Li₂He⁷⁺ as an unsymmetric line, lowest π state: a lower bound from the local energy of a combination of Slater functions

An electron moves around these fixed nuclei, with positions (x, y, z) in bohr:
  1: charge 2 at (0, 0, 0.42)
  2: charge 3 at (0, 0, 2.82)
  3: charge 3 at (0, 0, −2.94)
E is the lowest level that is odd in x. In atomic units, without the constant repulsion between the nuclei, H = −∇²/2 + V, where V is the sum over the nuclei of −(charge)/(distance from the nucleus). The lowest such state is χ = x times a positive function, as it has no nodes beyond those that its symmetry forces. Since ∇²χ = 0, ∇²(χf) = χΔf, where Δf = ∇²f + 2∇χ·∇f/χ.
A variational calculation with many Gaussians gives E ≈ −2.5297 (computed). The task is to prove a lower bound without a basis set.

Terms that are alike share a coefficient, and are written as sums:
  Σ is over all the nuclei
  Σ_A is over nucleus 1
  Σ_B is over nucleus 2
  Σ_C is over nucleus 3
  Σ_K is over the pair (1, 2), 2.4 apart
  Σ_L is over the pair (1, 3), 3.4 apart
  Σ_M is over the pair (2, 3), 5.8 apart
  Σ_T is over the triple (1, 2, 3)
Inside a sum, a, b and d are the electron's distances from the first, second and third nucleus. So |∇a| = 1 and Δa = 4/a, and c = ∇a·∇b is the cosine of the angle between the directions to the two nuclei. Also r² = x² + y² + z².

For a positive function P, which may have cusps but no kink across a surface, the local energy of φ = χP is
  W = Hφ/φ = V − ΔP/(2P).
For any state ψ of this symmetry, integration by parts gives ⟨ψ|H − W|ψ⟩ = ∫|∇ψ − ψ∇φ/φ|²/2 ≥ 0, so E ≥ inf W (Barta's inequality). If P is a linear combination of fixed functions, W ≥ a given bound is one linear constraint on the coefficients for each point, so the best bound comes from linear programs, and needs no integrals. Only a few constraints are active. Adding a multiple of f to P changes W at the rate ((V − W)f − Δf/2)/P. The sum of these rates, weighted by the active constraints' Lagrange multipliers, is the rate at which the best bound starts to change, so it gives the coefficient's sign. The exception is an f that outgrows P far away, as a negative coefficient would then make P negative. Limits are for ε → 0⁺. Where W diverges, the constraint is that its leading coefficient is not negative, and the rates are those of that coefficient. The rates use the printed coefficients. Multipliers and optimized values are only computed. The multipliers add up to 1, apart from those where W diverges, and negligible ones are left out. “Proved” means that P > 0 and W ≥ the bound were verified for all configurations by interval arithmetic on boxes, with 1/r as a coordinate far away, and with each pole bounded through its coefficient. Proved bounds are rounded down, and the gaps and their percentages come from the bounds and E as printed.

Far away, W tends to −k²/2 if P falls off as exp(−kr), so the bound can only approach E if k ≤ √(−2E) ≈ 2.25. Start with equal orbitals on all the nuclei, P = Σ(exp(−1.9a)). At a nucleus, W has a pole with coefficient 3.8/P minus the charge. For one nucleus of each kind:
  nucleus 1: P ≈ 1.012, coefficient 1.755
  nucleus 2: P ≈ 1.010, coefficient 0.762
  nucleus 3: P ≈ 1.002, coefficient 0.792
No pole is negative, and E ≥ −3.49 is proved, which leaves a gap of 0.96 to the computed E. W is lowest at (0, 0, 1.7), 1.1 from nucleus 2, which is constraint (1).

Each new term comes from a scan of simple ones, with exponents and constants sized from the variational calculation. Every candidate in turn is added, with all the coefficients roughly optimized, and is set aside if that fails or makes them very large. One of the rest is picked by how close its bound comes to the computed E, with a penalty for a long formula. The other candidates shown are sampled afterwards, favouring those that gain, but leaving out any that beat it or nearly tie. Pairs of the candidates shown are tried too, though some may be skipped. A pair is kept only if it looks clearly better than those tried that include the term picked and have no tiny coefficient. The search also tries dropping a term that it added earlier. These tries are reported only when they are adopted.

Round 1. About 110 candidates are tried for a term βf, including these:
  f = Σ_M(exp(−0.95a − 0.95b)/(a + b)), Δf = Σ_M((−3.8/(a(a + b)) − 3.8/(b(a + b)) + 1.805(1 + c)/(a + b) − 4/(a(a + b)²) − 4/(b(a + b)²) + 3.8(1 + c)/(a + b)² + 4(1 + c)/(a + b)³) exp(−0.95a − 0.95b)).
  f = Σ_M(exp(−1.9a − 0.95b)), Δf = Σ_M((−7.6/a − 3.8/b + 0.9025(5 + 4c)) exp(−1.9a − 0.95b)).
  f = Σ_B(exp(−1.9a)/(5 + a)), Δf = Σ_B((−7.6/(a(5 + a)) + 3.61/(5 + a) − 4/(a(5 + a)²) + 3.8/(5 + a)² + 2/(5 + a)³) exp(−1.9a)).
  f = Σ_B(exp(−1.9a)/(1 + a)), Δf = Σ_B((−7.6/(a(1 + a)) + 3.61/(1 + a) − 4/(a(1 + a)²) + 3.8/(1 + a)² + 2/(1 + a)³) exp(−1.9a)).
  f = Σ_B(a² exp(−3a)), Δf = Σ_B((10 − 24a + 9a²) exp(−3a)).
  f = Σ_C(exp(−1.9a)/(5 + a)), Δf = Σ_C((−7.6/(a(5 + a)) + 3.61/(5 + a) − 4/(a(5 + a)²) + 3.8/(5 + a)² + 2/(5 + a)³) exp(−1.9a)).
With all the coefficients optimized again:
  f | rate at (1) | best β | bound
  Σ_M(exp(−0.95a − 0.95b)/(a + b)) | 0.0038 | 460 | −2.91
  Σ_M(exp(−1.9a − 0.95b)) | 0.014 | 340 | −2.97
  Σ_B(exp(−1.9a)/(5 + a)) | 0.013 | no gain (meaning under about 1% of what is left to gain)
  Σ_B(exp(−1.9a)/(1 + a)) | −0.026 | no gain
  Σ_B(a² exp(−3a)) | 0.17 | 1.3 | −3.33
  Σ_C(exp(−1.9a)/(5 + a)) | −0.00019 | no gain
Keep Σ_M(exp(−0.95a − 0.95b)/(a + b)), so that P = Σ(exp(−1.9a)) + β Σ_M(exp(−0.95a − 0.95b)/(a + b)).
With β = 500, E ≥ −2.92 is proved, which leaves a gap of 0.39.
At the optimum, the active constraint is:
  (1) (0, 0, 1.31), 0.89 from nucleus 1: multiplier 1

Round 2. About 110 candidates are tried for a term γf, including these:
  f = Σ_K(exp(−1.5a − 1.5b)), Δf = Σ_K((−6/a − 6/b + 4.5 + 4.5c) exp(−1.5a − 1.5b)).
  f = Σ_K(exp(−0.95a − 0.95b)/(a + b)), Δf = Σ_K((−3.8/(a(a + b)) − 3.8/(b(a + b)) + 1.805(1 + c)/(a + b) − 4/(a(a + b)²) − 4/(b(a + b)²) + 3.8(1 + c)/(a + b)² + 4(1 + c)/(a + b)³) exp(−0.95a − 0.95b)).
  f = Σ_T(exp(−0.64a − 0.64b − 0.64d)).
  f = Σ_K(ab exp(−0.95a − 0.95b)), Δf = Σ_K((4a/b + 4b/a − 1.9a(3 + c) − 1.9b(3 + c) + 2c + 1.805ab(1 + c)) exp(−0.95a − 0.95b)). It outgrows P far away, so γ ≥ 0.
  f = Σ_L((a + b)² exp(−0.95a − 0.95b)), Δf = Σ_L((8(a + b)/a − 3.8(a + b)²/a + 8(a + b)/b − 3.8(a + b)²/b + 4(1 + c) − 7.6(1 + c)(a + b) + 1.805(1 + c)(a + b)²) exp(−0.95a − 0.95b)). It outgrows P far away, so γ ≥ 0.
With all the coefficients optimized again:
  f | rate at (1) | best γ | bound
  Σ_K(exp(−1.5a − 1.5b)) | 0.15 | 1.1 | −2.744
  Σ_K(exp(−0.95a − 0.95b)/(a + b)) | 0.20 | 0.82 | −2.739
  Σ_T(exp(−0.64a − 0.64b − 0.64d)) | 0.0083 | 15 | −2.811
  Σ_K(ab exp(−0.95a − 0.95b)) | −0.29 | no gain
  Σ_L((a + b)² exp(−0.95a − 0.95b)) | −0.32 | no gain
Keep Σ_K(exp(−0.95a − 0.95b)/(a + b)), so that P = Σ(exp(−1.9a)) + β Σ_M(exp(−0.95a − 0.95b)/(a + b)) + γ Σ_K(exp(−0.95a − 0.95b)/(a + b)).
With γ = 0.8 and β = 400, E ≥ −2.75 is proved, which leaves a gap of 0.22.
At the optimum, the active constraints are:
  (1) (1.26, 0, 2.45), 1.3 from nucleus 2: multiplier 0.998
  (2) (0, 0, 1.4), 0.98 from nucleus 1: multiplier 0.002

Round 3. About 100 candidates are tried for a term δf, including these:
  f = Σ_M(exp(−1.52a − 0.38b)), Δf = Σ_M((−6.08/a − 1.52/b + 0.1444(17 + 8c)) exp(−1.52a − 0.38b)).
  f = Σ_A(exp(−1.9a)), Δf = Σ_A((3.61 − 7.6/a) exp(−1.9a)).
  f = Σ_B(exp(−3a)), Δf = Σ_B((9 − 12/a) exp(−3a)).
  f = Σ_L(ab exp(−1.5a − 1.5b)), Δf = Σ_L((4a/b + 4b/a − 9a − 9b + 2c + 4.5ab − 3ac − 3bc + 4.5abc) exp(−1.5a − 1.5b)).
  f = Σ_K(ab exp(−1.5a − 1.5b)), Δf = Σ_K((4a/b + 4b/a − 9a − 9b + 2c + 4.5ab − 3ac − 3bc + 4.5abc) exp(−1.5a − 1.5b)).
With all the coefficients optimized again:
  f | rates at (1), (2) | weighted sum | best δ | bound
  Σ_M(exp(−1.52a − 0.38b)) | 0.030, −0.018 | 0.030 | 7.5 | −2.626
  Σ_A(exp(−1.9a)) | −0.065, −0.0085 | −0.065 | −0.54 | −2.707
  Σ_B(exp(−3a)) | −0.089, −0.061 | −0.089 | −0.18 | −2.723
  Σ_L(ab exp(−1.5a − 1.5b)) | −0.0011, −0.0040 | −0.0011 | −6.5 | −2.732
  Σ_K(ab exp(−1.5a − 1.5b)) | 0.027, 0.050 | 0.027 | 2.3 | −2.679
Keep Σ_M(exp(−1.52a − 0.38b)), so that P = Σ(exp(−1.9a)) + β Σ_M(exp(−0.95a − 0.95b)/(a + b)) + γ Σ_K(exp(−0.95a − 0.95b)/(a + b)) + δ Σ_M(exp(−1.52a − 0.38b)).
With δ = 8, γ = 7 and β = 300, E ≥ −2.629 is proved, which leaves a gap of 0.099.
At the optimum, the active constraints are:
  (1) (1.16, 0, 0.89), 1.3 from nucleus 1: multiplier 0.6
  (2) (1.4, 0, 2.6), 1.4 from nucleus 2: multiplier 0.4

Round 4. So far k = 1.9. Try other values in P = Σ(exp(−ka)) + β Σ_M(exp(−0.5ka − 0.5kb)/(a + b)) + γ Σ_K(exp(−0.5ka − 0.5kb)/(a + b)) + δ Σ_M(exp(−0.8ka − 0.2kb)), optimizing the coefficients for each:
  k = 1.6: −2.771
  k = 1.7: −2.667
  k = 1.9: −2.626
  k = 2.1: −2.741
  k = 2.2: −2.884
So k stays at 1.9.

Round 5. About 100 candidates are tried for a term ηf, including these:
  f = Σ_L(exp(−0.38a − 1.52b)), Δf = Σ_L((−1.52/a − 6.08/b + 0.1444(17 + 8c)) exp(−0.38a − 1.52b)).
  f = Σ_K(ab exp(−1.5a − 1.5b)).
  f = Σ_K(exp(−0.95a − 1.9b)), Δf = Σ_K((−3.8/a − 7.6/b + 0.9025(5 + 4c)) exp(−0.95a − 1.9b)).
  f = Σ_B(a² exp(−3a)).
  f = Σ_L(exp(−1.9b)/(1 + a)), Δf = Σ_L((−7.6/(b(1 + a)) + 3.61/(1 + a) − 4/(a(1 + a)²) + 3.8c/(1 + a)² + 2/(1 + a)³) exp(−1.9b)).
  f = Σ_L(b² exp(−1.9a)), Δf = Σ_L((10 − 7.6b²/a + 3.61b² − 7.6bc) exp(−1.9a)). It outgrows P far away, so η ≥ 0.
With all the coefficients optimized again:
  f | rates at (1), (2) | weighted sum | best η | bound
  Σ_L(exp(−0.38a − 1.52b)) | −0.0050, −0.00041 | −0.0032 | −1.2 | −2.623
  Σ_K(ab exp(−1.5a − 1.5b)) | 0.021, 0.0075 | 0.016 | 3.6 | −2.573
  Σ_K(exp(−0.95a − 1.9b)) | −0.0045, −0.0077 | −0.0058 | −4.1 | −2.608
  Σ_B(a² exp(−3a)) | −0.020, 0.074 | 0.018 | 0.29 | −2.623
  Σ_L(exp(−1.9b)/(1 + a)) | −0.0012, −0.000046 | −0.00074 | −2.7 | −2.624
  Σ_L(b² exp(−1.9a)) | 1.9, −0.58 | 0.91 | 0.0081 | −2.621
Keep Σ_K(ab exp(−1.5a − 1.5b)), so that P = Σ(exp(−1.9a)) + β Σ_M(exp(−0.95a − 0.95b)/(a + b)) + γ Σ_K(exp(−0.95a − 0.95b)/(a + b)) + δ Σ_M(exp(−1.52a − 0.38b)) + η Σ_K(ab exp(−1.5a − 1.5b)).
With η = 3.6, δ = 7, γ = 2.4 and β = 205, E ≥ −2.574 is proved, which leaves a gap of 0.044.
At the optimum, the active constraints are:
  (1) (2.2, 0, 2.4), 2.2 from nucleus 2: multiplier 0.53
  (2) (0, 0, −0.65), 1.1 from nucleus 1: multiplier 0.26
  (3) (0.78, 0, 0.97), 0.95 from nucleus 1: multiplier 0.21

Round 6. About 100 candidates are tried for a term ζf, including these:
  f = Σ_B(a exp(−3a)), Δf = Σ_B((4/a − 18 + 9a) exp(−3a)).
  f = Σ_C(a exp(−1.9a)), Δf = Σ_C((4/a − 11.4 + 3.61a) exp(−1.9a)). It outgrows P far away, so ζ ≥ 0.
  f = Σ_L(exp(−1.9b)/(5 + a)), Δf = Σ_L((−7.6/(b(5 + a)) + 3.61/(5 + a) − 4/(a(5 + a)²) + 3.8c/(5 + a)² + 2/(5 + a)³) exp(−1.9b)).
  f = Σ_K(exp(−1.52a − 0.38b)), Δf = Σ_K((−6.08/a − 1.52/b + 0.1444(17 + 8c)) exp(−1.52a − 0.38b)).
  f = Σ_L(exp(−1.9a)/(5 + b)), Δf = Σ_L((−7.6/(a(5 + b)) + 3.61/(5 + b) − 4/(b(5 + b)²) + 3.8c/(5 + b)² + 2/(5 + b)³) exp(−1.9a)).
  f = Σ_T(exp(−0.64a − 0.64b − 0.64d)).
  f = Σ_M(a² exp(−1.9b)), Δf = Σ_M((10 − 7.6a²/b + 3.61a² − 7.6ac) exp(−1.9b)). It outgrows P far away, so ζ ≥ 0.
With all the coefficients optimized again:
  f | rates at (1), (2), (3) | weighted sum | best ζ | bound
  Σ_B(a exp(−3a)) | −0.033, −0.0011, −0.022 | −0.022 | −0.095 | −2.571
  Σ_C(a exp(−1.9a)) | −0.0012, −0.10, −0.0092 | −0.029 | no gain
  Σ_L(exp(−1.9b)/(5 + a)) | −0.000039, −0.0065, −0.00043 | −0.0018 | −5.6 | −2.567
  Σ_K(exp(−1.52a − 0.38b)) | −0.012, −0.034, 0.15 | 0.016 | 0.23 | −2.571
  Σ_L(exp(−1.9a)/(5 + b)) | −0.0030, 0.035, 0.011 | 0.0098 | 0.78 | −2.568
  Σ_T(exp(−0.64a − 0.64b − 0.64d)) | −0.00064, 0.017, 0.0011 | 0.0043 | 5.8 | −2.561
  Σ_M(a² exp(−1.9b)) | −0.0022, −1.5, −0.022 | −0.40 | no gain
Keep Σ_T(exp(−0.64a − 0.64b − 0.64d)), so that P = Σ(exp(−1.9a)) + β Σ_M(exp(−0.95a − 0.95b)/(a + b)) + γ Σ_K(exp(−0.95a − 0.95b)/(a + b)) + δ Σ_M(exp(−1.52a − 0.38b)) + η Σ_K(ab exp(−1.5a − 1.5b)) + ζ Σ_T(exp(−0.64a − 0.64b − 0.64d)).
With ζ = 6, η = 3.8, δ = 8.8, γ = 2.5 and β = 113, E ≥ −2.562 is proved, which leaves a gap of 0.032.
At the optimum, the active constraints are:
  (1) (1.3, 0, 0.9), 1.4 from nucleus 1: multiplier 0.33
  (2) (0.65, 0, 2.62), 0.68 from nucleus 2: multiplier 0.27
  (3) (2.2, 0, 1.7), 2.5 from nuclei 1 and 2: multiplier 0.18
  (4) (0.96, 0, 0.97), 1.1 from nucleus 1: multiplier 0.17
  (5) (1.7, 0, −2.1), 1.9 from nucleus 3: multiplier 0.05

Round 7. About 100 candidates are tried for a term κf, including these:
  f = Σ_A(exp(−3a)), Δf = Σ_A((9 − 12/a) exp(−3a)).
  f = Σ_A(exp(−1.9a)).
  f = z exp(−3√(5 + r²)), Δf = (9r²z/(5 + r²) + 3r²z/((5 + r²)√(5 + r²)) − 21z/√(5 + r²)) exp(−3√(5 + r²)).
  f = Σ_K((a² − b²) exp(−6a)), Δf = Σ_K((−48a + 24b²/a + 36a² − 36b² + 24bc) exp(−6a)).
  f = Σ_K((a² − b²) exp(−3a)), Δf = Σ_K((−24a + 12b²/a + 9a² − 9b² + 12bc) exp(−3a)).
With all the coefficients optimized again:
  f | rates at (1), (2), (3), (4), (5) | weighted sum | best κ | bound
  Σ_A(exp(−3a)) | −0.058, −0.0062, −0.013, −0.041, −0.0051 | −0.030 | −0.20 | −2.559
  Σ_A(exp(−1.9a)) | 0.0054, −0.051, −0.032, 0.054, −0.042 | −0.011 | −0.066 | −2.561
  z exp(−3√(5 + r²)) | 0.0010, −0.00027, −0.000031, 0.0010, 0.00018 | 0.00043 | 3.1 | −2.560
  Σ_K((a² − b²) exp(−6a)) | 0.038, −0.000061, 0.000026, 0.12, 0.000046 | 0.033 | 0.016 | −2.561
  Σ_K((a² − b²) exp(−3a)) | 0.47, −0.013, 0.037, 0.71, 0.069 | 0.28 | 0.032 | −2.555
Keep Σ_K((a² − b²) exp(−3a)), so that P = Σ(exp(−1.9a)) + β Σ_M(exp(−0.95a − 0.95b)/(a + b)) + γ Σ_K(exp(−0.95a − 0.95b)/(a + b)) + δ Σ_M(exp(−1.52a − 0.38b)) + η Σ_K(ab exp(−1.5a − 1.5b)) + ζ Σ_T(exp(−0.64a − 0.64b − 0.64d)) + κ Σ_K((a² − b²) exp(−3a)).
With κ = 0.03, ζ = 6, η = 3.7, δ = 9.5, γ = 2.3 and β = 120, E ≥ −2.556 is proved, which leaves a gap of 0.026.

In all, P = Σ(exp(−1.9a)) + 120 Σ_M(exp(−0.95a − 0.95b)/(a + b)) + 2.3 Σ_K(exp(−0.95a − 0.95b)/(a + b)) + 9.5 Σ_M(exp(−1.52a − 0.38b)) + 3.7 Σ_K(ab exp(−1.5a − 1.5b)) + 6 Σ_T(exp(−0.64a − 0.64b − 0.64d)) + 0.03 Σ_K((a² − b²) exp(−3a))
gives E ≥ −2.556. The gap is 1.0% of the binding energy, −E.